Ground-state conditions on ⟨X⟩ for the transverse-field Ising ferromagnet on the hyperoctagon lattice, h = 1.5

Spins 1/2 with Pauli matrices X, Y, Z sit on the infinite hyperoctagon lattice (the cubic three-coordinated net (10,3)-a). Its 3D cell has four sites (A1 to A4), and A3(0,1,0) is A3 shifted by (0,1,0) cells. Each cell's six bonds are equivalent, with J = −1: A1–A2, A1–A3(0,1,0), A1–A4(0,0,−1), A2–A3, A2–A4, A3–A4(1,0,0).
H = Σ J ZᵢZⱼ − h Σ Xᵢ counts each bond once, with h = 1.5. Bound x, the mean of ⟨X⟩ over the sites, from both sides, for every periodic state that has the least energy per site, e.

Bounds and ranges are rounded outwards (lower ends down, upper ends up). Widths and percentages come from the printed numbers.

Let z be the mean of ⟨ZZ⟩ over the bonds and x that of ⟨X⟩ over the sites. Then e = −1.5 z − 1.5 x. A ground state is stationary, ⟨[H, O]⟩ = 0 for any local O. It is also stable, ⟨P†[H, P]⟩ ≥ 0, as no local operator P can lower its energy (Bratteli–Kishimoto–Robinson). Both conditions are linear in the state, so they survive averaging over symmetries.

Call A1 site 0 and its neighbours A2, A3(0,1,0), A4(0,0,−1) sites 1 to 3. Then
  [H, Z₀]/2i = 1.5 Y₀
  [H, Y₀]/2i = −1.5 Z₀ + X₀Z₁ + X₀Z₂ + X₀Z₃
For P = aZ₀ + ibY₀, stability reads a²(1.5 x) + 2ab(1.5) + b²(1.5 x + 3z) ≥ 0 for all real a and b. So x > 0 and, since |⟨ZZ⟩| ≤ 1, the determinant gives 1.5 x² + 3x ≥ 1.5. That alone proves x ≥ 0.414.
Stationarity of Y₀Z₁, with equivalent strings merged, is
  x + 1.5 ⟨Y₀Y₁⟩ − 1.5 z + 2⟨X₀Z₁Z₂⟩ = 0.

Any state bounds e from above. These repeat a unit along the given cell vectors, perhaps with commuting or disjoint gates on top, so that interval arithmetic can evaluate them on the infinite lattice.
optimized unit | repeated by | e ≤
four unentangled spins | (1,0,0) (0,1,0) (0,0,1) | −1.875 + 10⁻⁶
four spins with 6 commuting gates exp(−iθSᶻSᶻ), one a bond, in local axes | (1,0,0) (0,1,0) (0,0,1) | −1.8868
one 16-site cluster | (1,2,1) (1,0,1) (1,0,−1) | −1.8829
one 12-site cluster joined by three 4-site gates | (1,1,2) (1,0,0) (0,1,−1) | −1.8879

The matrix ⟨P†Q⟩ over any list of operators is positive semidefinite in every state. A ground state averaged over symmetries keeps its energy, so entries can be equated under translations and 24 point operations, and many vanish or coincide by spin symmetries and time reversal. Optimizing over the remaining entries, or moments, is a semidefinite program, whose dual certificate is verified in interval arithmetic. The list is centred on A1, with 1 included, and reach is the sum of an operator's sites' distances from the centre, in bonds. This positivity uses X, Y, Z to reach 5 (243); H's own bond strings to reach 5 (21); other Pauli strings on bonds to reach 3 (72); products of spins two steps apart to reach 2 (81). Stability uses X, Y, Z to reach 4 (138); bond strings to reach 1 (27). The equations come from those short products O of two listed operators whose commutator needs no new moment. Each row minimizes and maximizes x, and also e where no trial energy is assumed.
row | constraints | moments | equations | x | width, of the possible 2 | e | seconds for x
1 | positivity, and e at most the unentangled state's | 1145 | 0 | 0.426 to 0.668 | 12% | ≥ −1.8919 | 4
2 | positivity, and e at most the best trial state's | 1145 | 0 | 0.488 to 0.604 | 5.8% | ≥ −1.8919 | 5
3 | positivity and stationarity, with no trial state | 1145 | 41 | −0.851 to 0.851 | 85% | −1.8914 to 1.8914 | 3
4 | row 3, and stability for P on one site | 1145 | 41 | 0.498 to 0.851 | 18% | −1.8914 to −1.5318 | 5
5 | row 3, and stability for sums of one-site operators | 1208 | 68 | 0.509 to 0.842 | 17% | −1.8913 to −1.6317 | 5
6 | row 5, with bond strings in those sums | 1444 | 140 | 0.534 to 0.836 | 15% | −1.8913 to −1.7318 | 8
7 | row 6 without stationarity | 1444 | 0 | 0.530 to 0.850 | 16% | −1.8918 to −1.7190 | 8
8 | row 6, and e at most the best trial state's | 1444 | 140 | 0.534 to 0.557 | 1.2% | ≥ −1.8913 | 8
9 | row 8 with longer lists | 3563 | 411 | 0.536 to 0.550 | 0.70% | ≥ −1.8897 | 82

Row 9 takes H's own bond strings to reach 7 (45); other Pauli strings on bonds to reach 5 (168); three-spin products to reach 2 (81) for positivity and X, Y, Z to reach 5 (243); bond strings to reach 3 (81) for stability. The trial energy alone (row 2) leaves a window of 0.116, stability and stationarity alone (row 6) leave 0.302, and together (row 8) they leave 0.023. With no wavefunction at all, the conditions prove e ≤ −1.7318, which is weaker than even the unentangled state.

The rows' certificates aren't printed. Row 9 gives the best lower bound on e, and a trial state the best upper one. So −1.8897 ≤ e ≤ −1.8879. Quantum Monte Carlo on 864 sites at temperature 1/10 gives an uncertified −1.8881 ± 0.0003.
The result is 0.536 ≤ x ≤ 0.550, from row 9. The unentangled state has 0.500, which is ruled out, and the best trial state has 0.536. Row 8 also bounds other symmetry-averaged means:
mean | proved range
z | 0.702 to 0.725
ZZ on A1–A3 (2 steps apart) | 0.671 to 0.704
ZZ on A1–A3(−1,0,0) (3 steps apart) | 0.658 to 0.702
ZZ on A1–A1(0,1,0) (3 steps apart) | 0.658 to 0.702
ZZ on A1–A2(1,0,0) (4 steps apart) | 0.654 to 0.702
ZZ on A1–A1(1,1,0) (4 steps apart) | 0.649 to 0.704

At other fields, row 6 needs no trial state to give:
h | x | e | width of e's range, relative to its lower end
0.5 | 0.167 to 0.599 | −1.5419 to −0.8062 | 48%
1 | 0.343 to 0.742 | −1.6699 to −1.2790 | 23%
2 | 0.748 to 0.899 | −2.2196 to −2.1871 | 1.5%
2.5 | 0.918 to 0.936 | −2.6561 to −2.6525 | 0.14%
3.5 | 0.967 to 0.968 | −3.6090 to −3.6087 | 0.0083%